Two-electron density-matrix bounds for HCCS with C1–S at 2.7 Å, (9e, 8o)

The model geometry is linear, with these bond lengths in Å: C1–S 1.61; C1–C2 1.24; C2–H 1.08. From there C1–S is set to 2.7 Å, the pieces moving rigidly. H is the Coulomb Hamiltonian of 9 electrons in the 8 natural orbitals of a ²B₁ CASSCF/def2-SVP solution, with 10 inner orbitals (8 a₁, 1 b₁, 1 b₂) kept full. This finite model is defined by its integrals in double precision, and its lower bounds say nothing about the continuum.

Orbitals (C2v labels; main atomic weights):
1 (b₂): S 3pπ
2 (b₂): π(C1–C2); C2 2p 50%, C1 2p 50%
3 (b₁): π(C1–C2); C1 2p 50%, C2 2p 50%
4 (a₁): σ(C1–S); S 3p 47%, C1 2p 31%
5 (b₁): S 3pπ
6 (a₁): σ*(C1–S); S 3p 52%, C1 2p 26%
7 (b₂): π*(C1–C2); C1 2p 50%, C2 2p 50%
8 (b₁): π*(C1–C2); C 2p 100%

The determinant Φ with occupations |22221000⟩ and unpaired spins up lies at −473.3852 hartree. E is H's lowest doublet eigenvalue, in millihartree (mEh) from there, and −E will be called the correlation energy. How closely does each positivity condition bound E, and what does it forbid?

Energy bounds are rounded outwards (lower ones down, upper ones up). The gaps and percentages that follow come from the printed numbers, and are rounded down where marked ≥.

⟨H⟩ is linear in the one- and two-electron density matrices (the moments), so its minimum under conditions that every state obeys is a lower bound, here certified in interval arithmetic. The minimizing moments are called the optimum. With annihilators a, occupations n = a†a and their total N, ⟨B†B⟩ ≥ 0 for any linear combination B of monomials aa (D), a†a† (Q) or a†a (G). For aaa (T1) or a†aa (T2), the three-electron terms cancel in ⟨B†B + BB†⟩ ≥ 0. With S_z = S = 1/2, the sum rules are ⟨X(N↑ − 5)⟩ = ⟨X(N↓ − 4)⟩ = ⟨XS₊⟩ = 0 for X = 1 or a†a. They fix 10 ↑↑, 20 ↑↓ and 6 ↓↓ electron pairs, and 3, 12 and 6 hole pairs. The 840 distinct moments fill blocks of these sizes.
operators | A₁ | A₂ | B₁ | B₂
D, Q, ΔS_z = 0 | 22 | 18 | 12 | 12
D, Q, ΔS_z = ±1 | 7 | 9 | 6 | 6
G, ΔS_z = 0 | 44 | 36 | 24 | 24
G, ΔS_z = ±1 | 22 | 18 | 12 | 12
T1, ΔS_z = ±1/2 | 50 | 54 | 60 | 60
T1, ΔS_z = ±3/2 | 12 | 18 | 13 | 13
T2, ΔS_z = ±1/2 | 166 | 162 | 204 | 204
T2, ΔS_z = ±3/2 | 50 | 54 | 60 | 60

H couples Φ by V = 168 mEh to a function with occupations |22201200⟩ that lies Δ = 347 above it, so those two alone reach about Δ/2 − √(V² + Δ²/4) = −68. Full CI (602 ²B₁ functions) gives a state Ψ with the leading weights |22221000⟩ 0.748, |22201200⟩ 0.118, |22211100⟩ 0.039, |21121011⟩ 0.019, |20221020⟩ 0.016, |22021002⟩ 0.016 and occupations 1.999, 1.917, 1.916, 1.674, 1.001, 0.327, 0.084, 0.084. Another doublet lies only about 1.2 mEh higher, so an optimum may resemble a mixture of states more than Ψ. Ψ proves E ≤ −160.364 and is numerically exact, so a lower bound's gap to that is its own slack. Among cheaper upper bounds, CISD (75 functions) gives −140.6, CISDT (253 functions) gives −143.1 and CISDTQ (469 functions) gives −159.51, with excitations counted by orbital occupations.

In the ladder, Pauli caps each spin orbital at one electron. An eigenvalue is the least value of a condition's mean square over B with coefficients of norm 1, and the last column has those below −10⁻⁵ of the next two conditions, at each optimum.
conditions | E ≥ | gap | gap over −E | seconds | eigenvalues
D | −4195 | 4034.636 | 2516% | 0.3 | Q −3.3, G −15
D+Pauli | −4100 | 3939.636 | 2457% | 0.3 | Q −1.0, G −6.3
DQ | −1224 | 1063.636 | 663% | 0.3 | G −2.1, T1 −0.50
DG | −212.2 | 51.836 | 32% | 0.4 | Q −0.23, T1 −0.22
DQG | −179.95 | 19.586 | 12% | 0.6 | T1 −0.033, T2 −0.048
DQG+T1 | −167.79 | 7.426 | 4.6% | 1.0 | T2 −0.012
DQG+T2 | −161.844 | 1.480 | 0.92% | 9.5 | T1 −0.00046
DQG+T1+T2 | −161.822 | 1.458 | 0.91% | 8.3 | –

D alone lets orbital 5 [S 3pπ] hold 4.28 electrons, and Pauli closes 2.4% of the D gap.

The D+Pauli optimum violates Q, for example on orbitals 3 [π(C1–C2)] and 5 [S 3pπ]. For B = a†₃↑a†₅↑, B†B = (1−n₃↑)(1−n₅↑) = 1 − n₃↑ − n₅↑ + n₃↑n₅↑ has the mean 0.001 in Ψ, but −0.994 in that optimum. In all, Q closes 73% of the D+Pauli gap. Imposing this inequality alone gains next to nothing. All of Q on these 2 orbitals gives E ≥ −3947, or 5.3% of the gain from Q.

The DQ optimum violates G, for example on orbitals 1 [S 3pπ], 3 [π(C1–C2)] and 8 [π*(C1–C2)]. Take B₁ = a†₃↓a₁↓ and B₂ = a†₈↓a₁↓.
rounded mean of | Ψ | DQ
B₁†B₁ = n₁↓(1−n₃↓) = n₁↓ − n₁↓n₃↓ | 0.042 | −0.141
B₂†B₂ = n₁↓(1−n₈↓) = n₁↓ − n₁↓n₈↓ | 0.957 | −0.216
B₁†B₂ = −n₁↓a†₈↓a₃↓ | 0.015 | 0.670
The last column's −0.216 for B₂ is already impossible, and the cross term makes it worse. For B = B₁ − B₂, ⟨B†B⟩ = −0.141 − 0.216 − 2×0.670 = −1.697, against 0.969 in Ψ. In all, G closes 98% of the DQ gap. Imposing this 2×2 block alone gains next to nothing. All of G on these 3 orbitals gives E ≥ −1219, or 0.5% of the gain from G.

The DG optimum violates Q, for example on orbital 1 [S 3pπ]. For B = a†₁↑a†₁↓, B†B = (1−n₁↑)(1−n₁↓) = 1 − n₁↑ − n₁↓ + n₁↑n₁↓ has the mean 0.001 in Ψ, but −0.084 in that optimum. In all, Q closes 62% of the DG gap. Imposing this inequality alone gives E ≥ −209.8, or 7.4% of the gain from Q.

The DQG optimum violates T1, for example on orbitals 4 [σ(C1–S)] and 6 [σ*(C1–S)]. For B = a₆↓a₆↑a₄↓ (braces are anticommutators), {B†, B} = n₄↓n₆↑n₆↓ + (1−n₄↓)(1−n₆↑)(1−n₆↓) = 1 − n₄↓ − n₆↑ − n₆↓ + n₄↓n₆↑ + n₄↓n₆↓ + n₆↑n₆↓ has the mean 0.001 in Ψ, but −0.013 in that optimum. In all, T1 closes 62% of the DQG gap. Imposing this inequality alone gives E ≥ −179.75, or 1.6% of the gain from T1. All of T1 on these 2 orbitals gives E ≥ −179.69, or 2.1% of that gain.

The DQG optimum violates T2, for example on orbitals 2 [π(C1–C2)], 6 [σ*(C1–S)] and 7 [π*(C1–C2)]. For B = a†₆↓a₇↑a₂↑, {B†, B} = n₂↑(1−n₆↓)n₇↑ + (1−n₂↑)n₆↓(1−n₇↑) = n₆↓ − n₂↑n₆↓ + n₂↑n₇↑ − n₆↓n₇↑ has the mean 0.002 in Ψ, but −0.013 in that optimum. In all, T2 closes 92% of the DQG gap. Imposing this inequality alone gives E ≥ −179.82, or 0.7% of the gain from T2. All of T2 on these 3 orbitals gives E ≥ −179.75, or 1.1% of that gain.

The DQG+T1 optimum violates T2, for example on orbitals 3 [π(C1–C2)], 4 [σ(C1–S)], 5 [S 3pπ], 6 [σ*(C1–S)] and 7 [π*(C1–C2)]. Take B₁ = a†₅↑a₇↓a₇↑, B₂ = a†₅↑a₆↓a₆↑, B₃ = a†₅↑a₄↓a₄↑ and B₄ = a†₃↓a₆↓a₄↓, with {B₁†, B₄} = 0.
rounded mean of | Ψ | DQG+T1
{B₁†, B₁} = (1−n₅↑)n₇↑n₇↓ + n₅↑(1−n₇↑)(1−n₇↓) = n₅↑ − n₅↑n₇↑ − n₅↑n₇↓ + n₇↑n₇↓ | 0.91319 | 0.91330
{B₂†, B₂} = (1−n₅↑)n₆↑n₆↓ + n₅↑(1−n₆↑)(1−n₆↓) | 0.80200 | 0.79347
{B₃†, B₃} = n₄↑n₄↓(1−n₅↑) + (1−n₄↑)(1−n₄↓)n₅↑ | 0.12927 | 0.12153
{B₄†, B₄} = (1−n₃↓)n₄↓n₆↓ + n₃↓(1−n₄↓)(1−n₆↓) | 0.03997 | 0.03636
{B₁†, B₂} = [(1−n₅↑) + n₅↑]a†₇↑a†₇↓a₆↓a₆↑ = a†₇↑a†₇↓a₆↓a₆↑ | 0.00508 | 0.00802
{B₁†, B₃} = [(1−n₅↑) + n₅↑]a†₇↑a†₇↓a₄↓a₄↑ = a†₇↑a†₇↓a₄↓a₄↑ | −0.00995 | −0.02129
{B₂†, B₃} = [(1−n₅↑) + n₅↑]a†₆↑a†₆↓a₄↓a₄↑ = a†₆↑a†₆↓a₄↓a₄↑ | −0.32068 | −0.30965
{B₂†, B₄} = [n₆↓ + (1−n₆↓)]a†₃↓a†₆↑a₅↑a₄↓ = a†₃↓a†₆↑a₅↑a₄↓ | −0.00014 | −0.00548
{B₃†, B₄} = [n₄↓ + (1−n₄↓)]a†₃↓a†₄↑a₆↓a₅↑ = a†₃↓a†₄↑a₆↓a₅↑ | −0.00225 | −0.00216
For B = B₁ + 14B₂ + 36B₃ + 4B₄, the last column gives ⟨B†B + BB†⟩ = 0.91330 + 196×0.79347 + 1296×0.12153 + 16×0.03636 + 28×0.00802 − 72×0.02129 − 1008×0.30965 − 112×0.00548 − 288×0.00216 = −0.15330, against 1.79535 in Ψ. In all, T2 closes 80% of the DQG+T1 gap. Imposing this 4×4 block alone gains next to nothing. All of T2 on these 5 orbitals gives E ≥ −167.76, or 0.5% of the gain from T2.

The optima's moments, here and above, are uncertified. In this selection, n with no arrow counts both spins, and S is an orbital's spin.
rounded mean of | Ψ | DQG+T1+T2 | DQG+T1 | DQG | DQ
n₁ | 1.999 | 1.960 | 1.843 | 1.733 | 1.060
n₂ | 1.917 | 1.912 | 1.895 | 1.853 | 1.308
n₃ | 1.916 | 1.912 | 1.896 | 1.857 | 1.322
n₄ | 1.674 | 1.674 | 1.684 | 1.701 | 1.494
n₅ | 1.001 | 1.039 | 1.153 | 1.265 | 1.032
n₆ | 0.327 | 0.329 | 0.345 | 0.394 | 1.005
n₇ | 0.084 | 0.087 | 0.092 | 0.098 | 0.890
n₈ | 0.084 | 0.087 | 0.091 | 0.098 | 0.889
a†₆↑a†₆↓a₄↓a₄↑ | −0.321 | −0.319 | −0.310 | −0.298 | −0.004
a†₇↑a†₇↓a₂↓a₂↑ | −0.144 | −0.146 | −0.151 | −0.160 | −0.062
a†₈↑a†₈↓a₃↓a₃↑ | −0.144 | −0.145 | −0.150 | −0.160 | −0.063
S₄·S₅ | −0.018 | −0.017 | −0.015 | −0.006 | −0.018
S₅·S₆ | −0.017 | −0.016 | −0.017 | −0.007 | −0.024

So −161.822 ≤ E ≤ −160.364. CISD provably holds at least 140.6/179.95 ≥ 78.1% of the correlation energy by DQG, and 140.6/161.822 ≥ 86.8% by DQG+T1+T2.